Proving the ground-state spin of a dimer of edge-sharing t₂g ions with five electrons as the crystal field varies

The cluster has six orbitals and five electrons, with model parameters in eV:
- ions A and B: orbitals xz, yz and xy at ε = 0, with xz and yz raised by 0.5; U = 3, J = 0.7
Each atom has Σ εᵢnᵢ + U Σ nᵢ↑nᵢ↓, plus Kanamori's (U − 5J/2)nᵢnⱼ − 2J Sᵢ·Sⱼ + J(c†ᵢ↑c†ᵢ↓cⱼ↓cⱼ↑ + h.c.) for each pair of its orbitals. The hopping −t Σσ (c†ᵢσ cⱼσ + h.c.) has t = 0.4 for A(xy)–B(xy); t = −0.2 for A(xz)–B(yz) and A(yz)–B(xz).

Let H(λ) be this Hamiltonian with λ eV added to the levels of A(yz) and B(yz). E(S) is the finite model's lowest energy with five electrons and total spin S. Which spin is lowest at each point of 1 ≤ λ ≤ 3?

Lower bounds are rounded down, intervals where the spin is proved are rounded inwards, and those that contain a crossing outwards. Percentages come from the printed intervals.

Values on a grid prove nothing in between, but each E is a minimum of functions linear in λ, and so is concave. It therefore lies above the chord through any two lower bounds, between their points, and below the straight line ⟨H(λ)⟩ of any one trial state, whose slope is that state's occupation of the raised orbitals. The lower bounds below come from verified Cholesky factorizations (the numbers of multiplets are 210 for S = 1/2 and 84 for S = 3/2; 0.1 s in all), and the lines from the lowest state at each point, rounded upwards.

λ | E(1/2) ≥ | line above E(1/2) | E(3/2) ≥ | line above E(3/2) | other spins ≥
1 | 5.9260 | 4.9338 + 0.9923λ | 5.9760 | 4.9641 + 1.0121λ | 6.0614
1.8 | 6.7051 | 5.0042 + 0.945λ | 6.7731 | 5.0116 + 0.9788λ | 6.8780
1.97 | 6.8637 | 5.0535 + 0.919λ | 6.8703 | 6.7589 + 0.0567λ | 7.0499
2 | 6.8911 | 5.0655 + 0.9129λ | 6.8720 | 6.762 + 0.0551λ | 7.0801
3 | 7.0538 | 6.9908 + 0.0211λ | 6.9097 | 6.8316 + 0.0261λ | 8.0867

The lines above E(3/2) from λ = 2 and 3 meet at λ ≈ 2.400, at a height of 6.8942. The nearest rival chord, under E(1/2), is at 6.9562 there and clears both ends too, so S = 3/2 on that whole interval. Between λ = 1.97 and 2, the chord under E(3/2) minus the line 5.0535 + 0.919λ above E(1/2) goes from 0.00637 to −0.0195, which gives S = 1/2 from 1.97 up to 1.977. Between λ = 2 and 1.97, the chord under E(1/2) minus the line 6.762 + 0.0551λ above E(3/2) goes from 0.0189 to −0.006847, which gives S = 3/2 from 2 down to 1.9780. The points were chosen one at a time, each near the middle of a long stretch that was still open. Using every interval's chords and the lines from its two ends, they decide this much:

point added | proved | share of the range left open
1 and 3 | S = 1/2 on (1, 1.09); S = 3/2 on (2.74, 3) | 83%
2 | S = 1/2 on (1, 1.51); S = 3/2 on (1.98, 3) | 24%
1.8 | S = 1/2 on (1, 1.953); S = 3/2 on (1.979, 3) | 1.3%
1.97 | S = 1/2 on (1, 1.9774); S = 3/2 on (1.978, 3) | 0.030%

The doublet and the quartet cross somewhere in 1.9774 ≤ λ ≤ 1.9780. At λ = 1.97 their lines' slopes are 0.919 and 0.0567, so raising λ favours the quartet.